Jaynes–Cummings–Hubbard model on the zigzag chain at filling 2

Each site of the infinite zigzag chain (short bonds join i to i + 1, and long bonds i to i + 2) holds any number of photons a, and one two-level atom with lowering operator σ, so that n = a†a + σ†σ counts excitations. A site has 2 short bonds and 2 long bonds.
H = −Σ_short K_ij − ½ Σ_long K_ij + Σ u_i, with K_ij = a_i†a_j + h.c. and u = −60(a†σ + σ†a).
Bound e, the lowest energy per site at mean density ⟨n⟩ = 2.

Bounds and percentage ranges are rounded outwards (lower ends down, upper ends up). Gaps and other percentages come from the printed numbers.

Anderson's bound writes H as a sum of overlapping cluster Hamiltonians h, each at least its lowest level. A chemical potential handles the density: replacing u by v = u + 24n shifts e by 48. Each h conserves N = Σ n, so small N can be diagonalized (levels at or near the minimum are rounded down, to certified floors). For the tail of large N, h is bounded by a sum of one-site floors, since ±K_ij ≤ n_i + n_j, and a tangent to the lower polariton, −60√n, gives u ≥ −247/4 − (3600/247)n.
A short bond has h = −K₁₂ + (1/3)(v₁ + v₂). For N = 0…6 the lowest levels are 0, −12.506, −24.124, −25.827, −26.4963, −26.236, −25.329. For whole n the floor is (529/247)n − 247/12 ≥ 2.1n − 247/12 on each end, so h ≥ 2.1N − 247/6, which is at least −26.4667 from N = 7 on.
A long bond has 1/2 times the h of a short bond.
So e ≥ −48 − 26.4963 − 13.2482 ≥ −87.745.

Trial states bound e from above. The best Gutzwiller product of one-site states that was found has probabilities P(0), P(1), … ≈ 0.001, 0.238, 0.548, 0.189, 0.023, 0.001, <0.001, … with |⟨a⟩| = 1.09 and |⟨σ⟩| = 0.39. From its unrounded amplitudes, on-site energy −83.3568 and hopping −3.556 give e ≤ −86.912. Products of clusters of 2 sites, holding 1/2 of the short bonds, give −86.948. Matrix-product states of bond dimension 2, 4, 8 and 12 give −87.049, −87.078, −87.080 and −87.080.

In the table, a cluster's bonds first have equal weights within a class, each with its share of its ends. Then each u, n and bond gets its own weight. The chemical potential is optimized for every entry. Sectors up to the listed N are certified one by one, on symmetric states, which hold the lowest level by Perron–Frobenius. A star is all the bonds at one site. An asterisk means that the tail's floor is reached, so a higher N could do better. Gaps from the reweighted bounds to −87.080 are relative to T = 3.62, the size of the hopping energy in the matrix-product state.
clusters | sites | N ≤ | states in the largest sector | e ≥ (equal) | e ≥ (reweighted) | gap | seconds
bonds | 2, 2 | 18 | 37 | −87.745 | −87.745 | 18% | 0.3
pairs of adjacent bonds of one class | 3, 3 | 19 | 742 | −87.450 | −87.433 | 9.8% | 5
triangles | 3 | 13 | 352 | −87.428 | −87.428 | 9.6% | 0.8
two triangles on one bond | 4 | 25 | 20900 | −87.295 | −87.288 | 5.7% | 17
stars | 5 | 25 | 141882 | −94.159* | −87.245* | 4.6% | 220

For the stars, leaving the weights of n or of u unoptimized gives −87.718 or −87.448. With all weights free, also making equivalent sites agree on every P(n) up to n = 5 gives −87.217. Thus −87.217 ≤ e ≤ −87.080, and the Gutzwiller bound is too high by 4.6% to 8.5% of T.

With the hopping scaled by s, using reweighted triangles:
s | e ≥ | Gutzwiller e ≤
1/4 | −85.064 | −84.852
1/2 | −85.680 | −85.293
3/4 | −86.510 | −86.053
5/4 | −88.391 | −87.822
3/2 | −89.382 | −88.762
2 | −91.415 | −90.702
As e is concave in s, the true hopping energy at s = 1 is at least (−91.415 + 87.08)/1 = −4.335 and at most (−87.08 + 85.68)/0.5 = −2.8.